Symmetry sectors of hard-core bosons on a square pyramid

The bonds ⟨ij⟩ are 1–2, 1–4, 1–5, 2–3, 2–5, 3–4, 3–5, 4–5. N bosons, at most one to a site, have H = Σ [V nᵢnⱼ + t(bᵢ†bⱼ + bⱼ†bᵢ)]. Enclose the lowest eigenvalue E₀, and find its symmetry, for
  (a) N = 2; t = 3 on 1–2, 1–4, 2–3, 3–4 and 1 elsewhere; V = −2
  (b) N = 2; t = 1; V = −4
  (c) N = 2; t = 3; V = 8
  (d) N = 2; t = 2 on 1–2, 1–4, 2–3, 3–4 and 3 elsewhere; V = −1 on 1–2, 1–4, 2–3, 3–4 and 2 elsewhere

Bounds are rounded outwards (lower ones down, upper ones up), and the distance from E₀ to the levels of any other sector is rounded down.

(a) Split the 10 states by their signs under the site swap (1 2)(3 4) and the site swap (1 3)(2 4). In a sector, the amplitudes of a few configurations fix the rest, and each row below gives Hψ at one of them.

Sector (+ +), on 11000, 10100, 10010, 10001: [[−2, 6, 0, 2], [6, 0, 6, 2], [0, 6, −2, 2], [1, 1, 1, 4]]. Its characteristic polynomial is x⁴ − 90x² + 64x + 472 = (x + 2)(x³ − 2x² − 86x + 236). At x = −9.57 − u, x³ − 2x² − 86x + 236 is −(u³ + 30.71u² + 227.0347u + 0.617…), which has no zero for u ≥ 0, and at x = −9.56 it has the other sign, about 1.65. The factor x + 2 vanishes at −2. So the lowest root lies between −9.57 and −9.56.

Sector (+ −), on 11000, 10001: [[−2, 2], [1, −2]]. Each diagonal entry, less the sizes of the rest of its row, gives the start of a Gershgorin disc: −4, −3. So no level is below −4.

Sector (− +), on 10100, 10001: [[0, 2], [1, −8]]. Gershgorin's discs start at −2, −9. So no level is below −9.

Sector (− −), on 10010, 10001: [[−2, 2], [1, −2]]. Gershgorin's discs start at −4, −3. So no level is below −4.

So −9.57 ≤ E₀ ≤ −9.56, in sector (+ +). Every level of the other sectors is at least 0.56 higher.

(b) Split the 10 states by their signs under the site swap (1 2)(3 4) and the site swap (1 3)(2 4).

Sector (+ +), on 11000, 10100, 10010, 10001: [[−4, 2, 0, 2], [2, 0, 2, 2], [0, 2, −4, 2], [1, 1, 1, −2]]. Its polynomial is x⁴ + 10x³ + 18x² − 64x − 160 = (x + 4)(x³ + 6x² − 6x − 40). At x = −5.86 − u, x³ + 6x² − 6x − 40 is −(u³ + 11.58u² + 26.6988u + 0.0324…), and at x = −5.85 it is about 0.23. The factor x + 4 vanishes at −4. So the lowest root lies between −5.86 and −5.85.

Sector (+ −), on 11000, 10001: [[−4, 2], [1, −4]]. Gershgorin's discs start at −6, −5. So no level is below −6.

Sector (− +), on 10100, 10001: [[0, 2], [1, −6]]. Its polynomial is x² + 6x − 2. The lowest root is −3 − √11 ≈ −6.3166.

Sector (− −), on 10010, 10001: [[−4, 2], [1, −4]]. Gershgorin's discs start at −6, −5. So no level is below −6.

So E₀ = −3 − √11 ≈ −6.3166, in sector (− +). Every level of the other sectors is at least 0.31 higher. A bound from the fully symmetric sector alone would have been false.

(c) Split the 10 states by their signs under the site swap (1 2)(3 4) and the site swap (1 3)(2 4).

Sector (+ +), on 11000, 10100, 10010, 10001: [[8, 6, 0, 6], [6, 0, 6, 6], [0, 6, 8, 6], [3, 3, 3, 14]]. Its polynomial is x⁴ − 30x³ + 162x² + 832x − 5760 = (x − 8)(x³ − 22x² − 14x + 720). At x = −5.39 − u, x³ − 22x² − 14x + 720 is −(u³ + 38.17u² + 310.3163u + 0.277…), and at x = −5.38 it is about 2.82. The factor x − 8 vanishes at 8. So the lowest root lies between −5.39 and −5.38.

Sector (+ −), on 11000, 10001: [[8, 6], [3, 8]]. Gershgorin's discs start at 2, 5. So no level is below 2.

Sector (− +), on 10100, 10001: [[0, 6], [3, 2]]. Its polynomial is x² − 2x − 18. The lowest root is 1 − √19 ≈ −3.3589.

Sector (− −), on 10010, 10001: [[8, 6], [3, 8]]. Gershgorin's discs start at 2, 5. So no level is below 2.

So −5.39 ≤ E₀ ≤ −5.38, in sector (+ +). Every level of the other sectors is at least 2.02 higher.

(d) Split the 10 states by their signs under the site swap (1 2)(3 4) and the site swap (1 3)(2 4).

Sector (+ +), on 11000, 10100, 10010, 10001: [[−1, 4, 0, 6], [4, 0, 4, 6], [0, 4, −1, 6], [3, 3, 3, 6]]. Its polynomial is x⁴ − 4x³ − 97x² − 206x − 114 = (x + 1)(x³ − 5x² − 92x − 114). At x = −6.49 − u, x³ − 5x² − 92x − 114 is −(u³ + 24.47u² + 99.2603u + 0.879…), and at x = −6.48 it is about 0.11. The factor x + 1 vanishes at −1. So the lowest root lies between −6.49 and −6.48.

Sector (+ −), on 11000, 10001: [[−1, 6], [3, 2]]. Its polynomial is x² − x − 20 = (x − 5)(x + 4). The lowest root is −4.

Sector (− +), on 10100, 10001: [[0, 6], [3, −2]]. Gershgorin's discs start at −6, −5. So no level is below −6.

Sector (− −), on 10010, 10001: [[−1, 6], [3, 2]]. Its polynomial is that of (+ −).

So −6.49 ≤ E₀ ≤ −6.48, in sector (+ +). Every level of the other sectors is at least 0.48 higher.